Weighted clusters for the spin-1/2 Heisenberg model on a 1/5-depleted body-centred cubic lattice, J = (1, 0.3)

Spins 1/2 sit on an infinite body-centred cubic lattice with 1/5 of its sites removed. Its 3D cell has four sites (A1 to A4), and A2(1,0,0) is A2 shifted by (1,0,0) cells. Each cell's twelve bonds form two symmetry classes:
class 1, J₁ = 1: A1–A2, A1–A2(1,0,0), A1–A4, A1–A4(1,0,0), A2–A3, A2–A3(−1,0,0), A3–A4, A3–A4(1,0,0) (making one-dimensional strands)
class 2, J₂ = 0.3: A1–A3(0,−1,0), A1–A3(1,−1,0), A2–A4(0,0,−1), A2–A4(−1,0,−1) (making chains)
H = Σ J Sᵢ·Sⱼ counts each bond once, with ħ = 1. Bound the ground-state energy per site, e.

Bounds are rounded outwards (lower ones down, upper ones up). Unless stated otherwise, gaps and percentages come from the printed numbers.

Let c₁, c₂ be the means of ⟨S·S⟩ over each class. Then e = 2c₁ + 0.3 c₂. Adding angular momenta shows 4c₁ ≥ −3/2 on a four-arm star (A1, A2, A4, A2(1,0,0), A4(1,0,0)) and 4c₁ + 2c₂ ≥ −2 on a six-arm star (A1, A2, A4, A2(1,0,0), A3(0,−1,0), A4(1,0,0), A3(1,−1,0)). Multiplying by 0.35 and 0.15 and summing gives e ≥ −0.8250.

Any state bounds e from above. These repeat a unit along the given cell vectors, perhaps with commuting or disjoint gates on top, so that interval arithmetic can evaluate them on the infinite lattice.
optimized unit | repeated by | e ≤
eight unentangled spins | (1,0,0) (1,−1,1) (0,1,1) | −0.575 + 10⁻⁶
eight spins with 24 commuting gates exp(−iθSᶻSᶻ), one a bond, in local axes | (1,0,0) (1,−1,1) (0,1,1) | −0.7012
two 12-site clusters | (3,0,0) (1,−1,1) (0,1,1) | −0.6965
two 12-site clusters joined by three 4-site gates | (3,0,0) (1,−1,1) (0,1,1) | −0.7228

For Anderson's cluster bound, spread one cell's total couplings, 8 for c₁ and 1.2 for c₂, over the matching terms in a cluster, to make an operator W. Averaged over its symmetry copies, ⟨W⟩ = 4e in the ground state, so e ≥ λ/4 for its lowest eigenvalue λ. The weights can be tuned, and other terms added with weights that cancel over equivalent places, since neither changes that average. These are six of 47 clusters tried with tuned weights, each the best trade-off of bound and simplicity in its size range, except IV, picked as a weaker contrast:
I, a class-1 bond with three of its ten neighbours: A1, A2, A1(−1,0,0), A3(0,−1,0), A3
II, a class-1 square with four of its 14 neighbours: A1, A2, A3, A4(1,0,0), A4, A2(1,0,0), A1(−1,1,0), A3(1,−1,0)
III, a class-1 square with seven of its 13 neighbours: A1, A2, A3, A2(1,0,0), A4(0,0,−1), A4, A4(1,0,0), A1(1,0,0), A1(−1,0,0), A3(1,0,0), A3(−1,0,0)
IV, a class-1 square with eight of its twelve neighbours: A1, A2, A3, A4, A1(−1,0,0), A2(1,0,0), A3(−1,0,0), A4(1,0,0), A3(0,−1,0), A4(0,0,−1), A1(−1,1,0), A2(1,0,1)
V, a class-1 square with nine of its 13 neighbours: A1, A2, A3, A2(1,0,0), A4(0,0,−1), A4, A4(1,0,0), A1(1,0,0), A1(−1,0,0), A3(1,0,0), A3(−1,0,0), A4(1,0,−1), A4(−1,0,−1)
VI, a class-1 square with eleven of its 13 neighbours and one further site: A1, A2, A3, A2(1,0,0), A4(0,0,−1), A4, A4(1,0,0), A2(1,0,1), A1(1,0,0), A1(−1,0,0), A3(0,−1,0), A3(1,−1,0), A3(1,0,0), A3(−1,0,0), A1(0,1,0), A1(−1,1,0)

The table has certified lower bounds on e, with the number of free weights in brackets. The gap is from a row's best bound to the best trial state's energy, relative to that energy's magnitude, 0.7228.
cluster | sites | bonds by class | equal weights | tuned weights | added pair terms | added four-site terms | gap | seconds
I | 5 | 3+2 | −0.9670 | −0.9668 (3) | none free | −0.9668 (4) | 34% | <0.1
II | 8 | 8+2 | −0.8079 | −0.8079 (3) | −0.8054 (5) | −0.8054 (16) | 11% | 0.2
III | 11 | 16+2 | −0.8079 | −0.7928 (7) | −0.7865 (18) | not run | 8.8% | 0.4
IV | 12 | 12+8 | −0.8245 | −0.7996 (3) | −0.7941 (5) | −0.7941 (53) | 9.9% | 2
V | 13 | 16+4 | −0.7889 | −0.7763 (8) | −0.7647 (26) | not run | 5.8% | 3
VI | 16 | 16+12 | −0.7997 | −0.7762 (5) | −0.7725 (19) | not run | 6.9% | 38
On V, tuned weights close 19% of the gap from −0.7889 and added pair terms 18%. The 11 sites of III beat the 12 of IV by 0.0076.

Number the sites of V from 1 to 13. Each row's terms share its weight evenly.
for | terms | equal weight | mean in a ground state of that W | tuned weight
c₁ | 1–2, 1–4 | 1 | −0.318 | 1.7
c₁ | 1–6, 1–7 | 1 | −0.330 | 0.82
c₁ | 2–3, 3–4 | 1 | −0.318 | 1.7
c₁ | 2–9, 4–8 | 1 | −0.368 | 1.14
c₁ | 2–11, 4–10 | 1 | −0.368 | 1.14
c₁ | 3–6, 3–7 | 1 | −0.330 | 0.82
c₁ | 6–9, 7–8 | 1 | −0.398 | 0.34
c₁ | 6–11, 7–10 | 1 | −0.398 | 0.34
c₂ | 2–5, 4–5 | 0.6 | −0.277 | 0.55
c₂ | 2–13, 4–12 | 0.6 | −0.268 | 0.65
Equal weights let c₁ be −0.398 on 6–11 but −0.318 on the equivalent 2–3. Tuning gives these two terms the weights 0.17 and 0.85, and both means become −0.351 in a mixture of the tuned W's lowest states. For total Sᶻ = 1/2, 3/2, 5/2, 7/2, 9/2, W's lowest levels are −3.1048, −3.1048, −3.1048, −2.6537, −1.9365, and no other sector goes below the least of them. With these rounded weights, interval Cholesky factorization proves W ≥ −3.1049, so e ≥ −0.7763.

That optimum still tells apart operators that the lattice makes equivalent. Added terms equalize the sets (a), (b) and (c) in turn, each the best of up to four tried, using six of the 18 further free weights.
set | added terms | mean just before its turn | weight
(a) | S·S on 1–8, 1–9 | 0.225 | 0.67
(a) | S·S on 2–4 | 0.207 | −1.43
(a) | S·S on 3–10, 3–11 | 0.225 | 0.7
(a) | S·S on 5–12, 5–13 | 0.247 | 0.11
(a) | S·S on 6–7 | 0.229 | −0.05
(b) | S·S on 1–12, 1–13 | 0.186 | −0.37
(b) | S·S on 5–8, 5–9 | 0.227 | 0.37
(c) | S·S on 3–5 | 0.183 | −0.4
(c) | S·S on 10–12, 11–13 | 0.233 | 0.4
The ten earlier weights are now 1.6, 0.64, 1.58, 1.5, 1.48, 0.61, 0.31, 0.28, 0.5, 0.7. With this rounding, W ≥ −3.0653, so e ≥ −0.7664, a gain of 0.0099. With unrounded weights, the three steps bring 60%, 15% and 25% of the gain. The table's −0.7647 comes from a separate certificate, with all 26 free weights tuned to seven decimals.

The best lower bound is the table's entry for V with added pair terms, whose certificate isn't printed. So −0.7647 ≤ e ≤ −0.7228, which is 0.1478 to 0.1897 below the unentangled state's −0.575. Quantum Monte Carlo on 1440 sites at temperature 1/40 gives an uncertified −0.7321 ± 0.0002, 78% of the way from the lower bound to the upper.
uncertified mean | optimum of cluster V | best trial state | difference × coefficient in e
c₁ | −0.3468 | −0.3382 | 0.0172
c₂ | −0.2370 | −0.1546 | 0.0247
The last column adds up to 0.0419, which is cluster V's gap.

Retuning cluster V, without added terms, at other values of J₂ gives these bounds, beside its uncertified means:
J₂ | e ≥ | c₁ | c₂
−0.3 | −0.7788 | −0.36 | 0.21
−0.1 | −0.7373 | −0.36 | 0.20
0.1 | −0.7328 | −0.36 | −0.18
0.5 | −0.8303 | −0.34 | −0.29
0.7 | −0.8906 | −0.34 | −0.31
1.1 | −1.0236 | −0.32 | −0.35
Used as a trial state at another J₂, the original ground state has energy e + (c₂)(J₂ − 0.3), which can't be below that row's bound. Since e ≤ −0.7228, J₂ = 1.1 gives c₂ ≥ (−1.0236 + 0.7228)/0.8 ≥ −0.376 and J₂ = −0.1 gives c₂ ≤ (−0.7373 + 0.7228)/(−0.4) ≤ 0.037.